The 5dδ level of AlHe¹⁴⁺ at R = 4 bohr

An electron in ℝ³ has H = −½Δ − 13/r_A − 2/r_B in atomic units, with A and B fixed 4 apart. In ξ = (r_A+r_B)/4 and η = (r_B−r_A)/4, 5dδ has axial angular momentum m = 2, 2 nodes in ξ and no node in η. We enclose the 5dδ eigenvalue E.

Bounds are rounded outwards (lower ones down, upper ones up). Gaps and percentages come from the printed numbers, unless stated otherwise.

At R = 0 the level is the 5d state of charge 15, at −9/2. At large R, 5dδ becomes A's n = 5 parabolic state with n₁ = 2, n₂ = 0, at −169/50. The multipole series −169/50 − 2/R + 30/(13R²) estimates −3.736, without proof.

With E = −(1/8)p², 2r_Ar_B(H−E) splits into
X = −∂(ξ²−1)∂ + 4/(ξ²−1) + p²(ξ²−1) − 60ξ on ξ > 1 and Y = −∂(1−η²)∂ + 4/(1−η²) + p²(1−η²) − 44η on |η| < 1.
Let α be X's third eigenvalue, and β Y's lowest. Both grow with p, and they cancel at the p of 5dδ. So any p and λ with α ≥ λ ≥ −β prove E ≥ −(1/8)p², and the reverse inequalities prove the reverse.

For a lower bound take p = 5.5 and λ = 2.7, and put ν = 60/2p = 60/11 and x = 11(ξ−1). Expand in Laguerre functions, f = x e^(−x/2) Σ cₖLₖ⁽²⁾(x), whose squared norms go as the binomials C(k+2,2). X is the diagonal 22(k+3/2) − ν(ν−1) − 60, plus D†D with D = x d/dx + x/2 − 49/11, minus 22/(x+22). D†D is a sum of squares that link neighbouring k. The last term is −1 plus more squares, since f²x/(x+22) is the minimum of (f−d)² + xd²/22 over a second series d with coefficients dₖ. Dropping the squares that reach k ≥ 4 can only lower X − 2.7. It leaves a diagonal tail ≥ 33.0 and this form, exact in the proof and rounded here:
−55.00c₀² − 98.99c₁² − 65.99c₂² + 110.0c₃² + (3.455c₀ + 3c₁)² + 3(2.455c₁ + 4c₂)² + 6(1.455c₂ + 5c₃)² + (c₀ − d₀)² + 3(c₁ − d₁)² + 6(c₂ − d₂)² + 10(c₃ − d₃)² + 0.1364(d₀ − d₁)² + 0.5455(d₁ − d₂)² + 1.364(d₂ − d₃)².
Gaussian elimination, here and below on the exact form, gives the pivots 1.14 (d₀), −42.9 (c₀), 3.67 (d₁), −68.9 (c₁), 7.83 (d₂), 8.40 (c₂), 11.0 (d₃), 41.6 (c₃). Each negative one counts an eigenvalue under λ, and with 2 negative pivots, α ≥ 2.7.

On series Σ (2l+1)uₗPₗ⁽²⁾(η) of associated Legendre functions, Y + 2.7 has the form Σ C(l+2,4)[(2l+1)(l²+l−41.3)uₗ² + 44(l+3)(uₗ−uₗ₊₁)² + 30.25(l+3)(l+4)(uₗ−uₗ₊₂)²/(2l+3)]. Dropping the squares that reach l ≥ 10 leaves a tail ≥ 68.7 and this symmetric 8×8 band matrix:
l | diagonal | to l+1 | to l+2 | pivot
2 | 173.1 | −220 | −129.6 | 173
3 | 1220 | −1320 | −705.8 | 941
4 | 5504 | −4620 | −2310 | 3064
5 | 19159 | −12320 | −5864 | 7899
6 | 55692 | −27720 | −12705 | 18884
7 | 141469 | −55440 | −24663 | 52071
8 | 279384 | −101640 | – | 140437
9 | 431652 | – | – | 279071
With no negative pivot, β ≥ −2.7 and E ≥ −(1/8)(5.5)² ≥ −3.782.

For an upper bound keep every square, but set the coefficients with k ≥ 4 or l ≥ 10 to zero, which can only raise α and β. At p = 5.46, λ = 2.5 and ν = 500/91, X − 2.5 gives
−55.44c₀² − 100.8c₁² − 70.53c₂² + 100.8c₃² + (3.495c₀ + 3c₁)² + 3(2.495c₁ + 4c₂)² + 6(1.495c₂ + 5c₃)² + 10(0.4945c₃)² + (c₀ − d₀)² + 3(c₁ − d₁)² + 6(c₂ − d₂)² + 10(c₃ − d₃)² + 0.1374(d₀ − d₁)² + 0.5495(d₁ − d₂)² + 1.374(d₂ − d₃)² + 2.747d₃²,
with pivots 1.14 (d₀), −43.1 (c₀), 3.67 (d₁), −70.1 (c₁), 7.84 (d₂), 4.77 (c₂), 13.6 (d₃), −158 (c₃), so α < 2.5. Y + 2.5 gives Σ C(l+2,4)[(2l+1)(l²+l−41.5)uₗ² + 44(l+3)(uₗ−uₗ₊₁)² + 29.8116(l+3)(l+4)(uₗ−uₗ₊₂)²/(2l+3)], which is about −30336 at (u₂, u₃, u₄, u₅, u₆, u₇, u₈, u₉) = (200, 120, 62, 28, 11, 4, 1, 0). So β < −2.5 and E < −3.726.

Keeping N Laguerre and L Legendre terms, and tuning p, gives these bounds on E. The spreads are the distances between the two bounds on α, and on β, at the true p.
N | L | α spread | β spread | lower | upper | gap/(−E) | time
0 | 0 | – | – | −7.69 | none | – | 6 ms
4 | 2 | 0.01 | 48 | −6.26 | −2.97 | 88% | 9 ms
4 | 4 | 0.01 | 19 | −4.97 | −3.59 | 37% | 8 ms
4 | 6 | 0.01 | 3 | −3.92 | −3.74 | 4.8% | 7 ms
4 | 8 | 0.01 | 0.07 | −3.7580 | −3.7532 | 0.13% | 8 ms
5 | 10 | 2×10⁻⁵ | 0.0009 | −3.753838 | −3.753788 | 0.0013% | 9 ms
5 | 12 | 2×10⁻⁵ | 5×10⁻⁶ | −3.7537936 | −3.7537921 | 4.0×10⁻⁵% | 8 ms
6 | 14 | 2×10⁻⁷ | 1×10⁻⁸ | −3.753792558 | −3.753792545 | 3.5×10⁻⁷% | 10 ms
The first row, with no squares, solves 14p + 30/p − 900/p² = 99. With long cuts but one whole group of squares omitted, the bound is −4.72 without p²(1−η²) (26% too low), −4.45 without 44(1−η) (19% too low), −4.34 without D†D (16% too low) and −3.766 without the differences of the dₖ (0.33% too low). The estimate −3.736 was 0.47% too high.

Uncertified, the eigenfunctions of X and Y for 5dδ have ⟨ξ⟩ = 1.627, ⟨ξ²⟩ = 2.886, ⟨η⟩ = 0.772 and ⟨η²⟩ = 0.613. So ⟨1/r_A⟩ = (1/2)(1.627 + 0.772)/(2.886 − 0.613) = 0.528, ⟨1/r_B⟩ = (1/2)(1.627 − 0.772)/(2.886 − 0.613) = 0.188. Their unrounded values give ⟨−½Δ⟩ = 3.48 and, by the virial theorem, dE/dR = 0.068.

Going through the components of 5d, cuts that reach a gap of 0.01% before rounding give:
level | ξ, η nodes | p | N | L | E
5dσ | 2, 2 | 5.5 | 5 | 13 | [−3.8400, −3.8398]
5dπ | 2, 1 | 5.5 | 5 | 11 | [−3.7913, −3.7909]
5dδ | 2, 0 | 5.5 | 5 | 10 | [−3.7539, −3.7537]
This proves 5dσ < 5dπ < 5dδ.